CH⁶⁺ at a bond length of 2.5, lowest π state: finding a lower bound with a short, complete proof

An electron moves around two fixed nuclei on the z axis: A, of charge 6, at z = −1.25, and B, of charge 1, at z = 1.25. Its distances are a from A and b from B. E is the lowest level with angular momentum 1 about the z axis. In atomic units, without the constant Coulomb energy between A and B,
  H = −∇²/2 + V, with V = −6/a − 1/b.
A large variational calculation gives E ≈ −4.89068 (computed), and the continuum for this symmetry starts at 0. The task is to prove a lower bound without a basis set, and to find an upper bound.

Use the prolate spheroidal coordinates λ = 2(a + b)/5 and μ = 2(a − b)/5, and let p = λ² − μ², so that λ ≥ 1, −1 ≤ μ ≤ 1 and V = 4μ/p − 28λ/(5p). The lowest state is unique and has no nodes beyond those that its symmetry forces, so it is χ times a function of λ and μ, where χ = x + iy. As ∇²χ = 0, ∇²(χf) = χΔf, where Δf = ∇²f + 2∇χ·∇f/χ. Then
  |∇λ|² = 16(λ² − 1)/(25p), |∇μ|² = 16(1 − μ²)/(25p), ∇λ·∇μ = 0, Δλ = 64λ/(25p), Δμ = −64μ/(25p).

The local energy of φ = χ exp(−S) is
  W = Hφ/φ = V + ΔS/2 − |∇S|²/2.
For any state ψ of this form, integration by parts gives ⟨ψ|H − W|ψ⟩ = ∫|∇ψ − ψ∇φ/φ|²/2 ≥ 0, so E ≥ inf W (Barta's inequality). Here S must be finite inside the region. It may have cusps, but no kink across a surface, which would add a delta function to W. To be checked by hand, the proof must be short, so allow at most 15 terms in the numerator of W minus a constant, as one fraction in λ and μ. Limits are for ε → 0⁺. Proved bounds are rounded outwards, the window comes from the printed bounds, and its percentage is rounded up.

A beam search adds simple terms to S one at a time, within that limit, with constants sized from the variational calculation. At each step it keeps up to three forms of S, judged by their gap to the computed E and the length of the numerator, and in all it tries about 70. The steps below retrace the start of the winning form, and show in hindsight that all but the last fall short of the final bound. Each new term is compared with others that are picked afterwards, from those that do clearly worse, or from the best few of those that are too long for the search.

Start with S = αλ + βμ, for which
  W = −8α²(λ² − 1)/(25p) − 8β²(1 − μ²)/(25p) + 4(8α − 35)λ/(25p) + 4(25 − 8β)μ/(25p).
A search over simple configurations finds a few that bound inf W from above.
  At λ = 1, μ = 1 − ε (at B), εW tends to C₁ = 16α/25 − 16β/25 − 4/5, which must not be negative.
  At λ = 1.5, μ = −1 (on the axis, 0.63 from A), W is W₁ = −8α²/25 + 192α/125 + 128β/125 − 248/25.
So inf W ≤ W₁ + 8C₁/5 = −8α²/25 + 64α/25 − 56/5 = −152/25 − 8(α − 4)²/25. Whatever the coefficients, that is at most −6.

Some candidates for a term γf, with all the coefficients optimized (computed):
  f | terms in the numerator | best γ | inf W
  μ⁴/λ² | 15 | −0.33 | −5.17
  μ⁵ | 11 | no gain (meaning under about 1% of what is left to gain)
  λ/(0.5 + λ) | 17 | no gain
  μ² | 7 | −0.31 | −4.96
  μ²/(3 + λ) | 24 | −1.4 | −4.97
  ln(λ) | 7 | no gain
  μ⁴ | 10 | −0.18 | −5.04
Another candidate within the limit, ln(2 − μ), does better at this step. But the winning form has f = μ², for which Δf = 32(1 − 5μ²)/(25p), so that S = αλ + βμ + γμ² and
  W = 16γ(1 − μ²)/(25p) − 8α²(λ² − 1)/(25p) + 4(8α − 35)λ/(25p) + 4(25 − 8β)μ/(25p) − 64γμ²/(25p) − 8(1 − μ²)(β + 2γμ)²/(25p).
A search over simple configurations finds a few that bound inf W from above.
  At λ = 1, μ = 1 − ε (at B), εW tends to C₁ = 16α/25 − 16β/25 − 32γ/25 − 4/5, which must not be negative.
  At λ = 1.25, μ = −0.75 (0.63 from A), W is W₁ = −9α²/50 − 7β²/50 + 21βγ/50 − 63γ²/200 + 8α/5 + 24β/25 − 29γ/25 − 10.
  At λ = 2, μ = −1 (on the axis, 1.3 from A), W is W₂ = −8α²/25 + 64α/75 + 32β/75 − 64γ/75 − 76/15.
So inf W ≤ 21W₁/25 + 4W₂/25 + 377C₁/4200 = −253α²/1250 − 147β²/1250 + 441βγ/1250 − 1323γ²/5000 + 20186α/13125 + 10726β/13125 − 5363γ/4375 − 48733/5250, which is concave. Whatever the coefficients, that is at most −4.941.

Some candidates for a term δf, with all the coefficients optimized (computed):
  f | terms in the numerator | best δ | inf W
  1/λ | 11 | 0.042 | −4.955
  μ³ | 9 | −0.091 | −4.910
  ln(λ² + μ²) | 25 | −0.088 | −4.954
  λ² | 9 | no gain
  λμ | 11 | no gain
  λ/(1 + λ) | 22 | −0.27 | −4.953
  μ⁶ | 13 | 0.030 | −4.943
Another candidate within the limit, ln(0.3 + μ²), does better at this step. But the winning form has f = μ³, for which Δf = 96(μ − 3μ³)/(25p), so that S = αλ + βμ + γμ² + δμ³.
The winning form has one more term, ln(λ), which raises inf W to about −4.901 (computed). But no short proof is found beyond this step, so stop here.
This step's optimum has α ≈ 3.80, β ≈ 3.40, γ ≈ −0.296 and δ ≈ −0.0914. To leave room to round the coefficients, aim for E ≥ −4.912. No short proof of that is found, so settle for E ≥ −4.92. The best bound proved along the way is E ≥ −4.904, with S = 309λ/80 + 679μ/200 − 59μ²/200 − 9μ³/100 − 3 ln(λ)/40, but its proof is not short enough to check by hand.

Round the coefficients to fractions one at a time, optimizing the rest again. Repeat with larger denominators, and keep the shortest proof found. With S = 3.8λ + 3.42μ − 0.3μ² − 0.1μ³,
  p(V + 4.92) = 4.92λ² − 5.6λ + 4μ − 4.92μ²
  pΔS/2 = 4.864λ − 0.192 − 4.5696μ + 0.96μ² + 0.576μ³
  p|∇S|²/2 = 4.6208(λ² − 1) + 0.32(1 − μ²)(3.42 − 0.6μ − 0.3μ²)²
The variables separate, as p(W + 4.92) = F + G with
  F = 4.6208 − 0.736λ + 0.2992λ²
  G = −0.192 − 0.5696μ − 3.96μ² + 0.576μ³ − 0.32(1 − μ²)(3.42 − 0.6μ − 0.3μ²)²
Numerically, F is lowest near λ = 1.23, at 4.1682, and G near μ = −0.59, at −4.1618. As p > 0, it is enough to prove F ≥ 4.165 and G ≥ −4.165.
Clearing the denominators of F,
  N = 5000(F − 4.165) = 2279 − 3680λ + 1496λ²
Put λ = 1 + w, with w ≥ 0. Then
  N = 95 − 688w + 1496w²
Rounding each coefficient down gives N ≥ 5Q, where
  Q = 19 − 138w + 280w²
    Its terms come closest to cancelling near w = 0.26, so try simple squares, including some that are small there, and choose among them by linear programming:
    = 35(1 − 4w)²/2 + 3/2 + 2w
Clearing the denominators of G,
  M = 125000(4.165 + G) = 28769 + 92960μ + 40536μ² − 106560μ³ − 71280μ⁴ + 14400μ⁵ + 3600μ⁶
Put μ = 2v − 1, with 0 ≤ v ≤ 1. Then
  M = 825 + 55456v − 629856v² + 2004480v³ − 1428480v⁴ − 230400v⁵ + 230400v⁶
    = 42000v(1 − 5v)²(1 − v) + 40v(1 − 5v + 4v²)²(497 + 274v) + 800(1 − 4v)²(1 − v) + 55040v⁴(1 − v)² + 25 + 776v + 784v² + 840v³
In the final forms, every term is a product of squares and of factors that are nonnegative in the allowed ranges, so W ≥ −4.92 everywhere, and E ≥ −4.92.

For an upper bound, try ψ = χP exp(−S), with S = αλ and P a polynomial. With the parameters optimized (computed), a constant polynomial gives −2.9505. Add up to three more terms, one at a time, for as long as each closes at least 5% of the gap to the computed E and leaves the working short.
For the first of them, 10 candidates are tried. The best, and a few of those that do clearly worse, would give:
  λμ²: −3.0359
  μ: −3.8820
  λ²: −2.9509
Keep μ.
The other nine are tried for the next term, and are listed in the same way:
  μ²: −4.5031
  λ²: −3.8820
  λμ²: −4.4750
  μ³: −3.9220
  λμ: −3.8820
Keep μ².
The other eight are tried for the next term, and are listed in the same way:
  λ: −4.5031
  λ³: −4.5031
  μ³: −4.7880
  λμ: −4.5031
Keep μ³.

Take S = 11λ/3 and P = 1 − 4μ + 14μ² − 14μ³. By the variational principle E ≤ ⟨WP² + |∇P|²/2⟩/⟨P²⟩, where ⟨X⟩ is the mean of X with weight |χ|² exp(−2S). Here
  W = V + ΔS/2 − |∇S|²/2 = 4(242 − 51λ + 225μ − 242λ²)/(225p)
  P² = 1 − 8μ + 44μ² − 140μ³ + 308μ⁴ − 392μ⁵ + 196μ⁶
  |∇P|²/2 = 32(4 − 56μ + 276μ² − 532μ³ + 161μ⁴ + 588μ⁵ − 441μ⁶)/(25p)
The volume element times |χ|² is proportional to (1 − μ²)(λ² − 1)(λ² − μ²), with μ from −1 to 1 and λ from 1 to ∞. Every integrand is then a polynomial times exp(−kλ), and the integrals Aₙ of λⁿ exp(−kλ) obey Aₙ = A₀ + nAₙ₋₁/k.
With the exact means, ⟨P²⟩ ≈ 35.2410 and ⟨WP² + |∇P|²/2⟩ ≈ −168.624, which proves E ≤ −4.7848.

Together, −4.92 ≤ E ≤ −4.7848, a window of 0.1352. The continuum for this symmetry starts at 0, so the state is bound, and the window is at most 2.9% of its binding energy.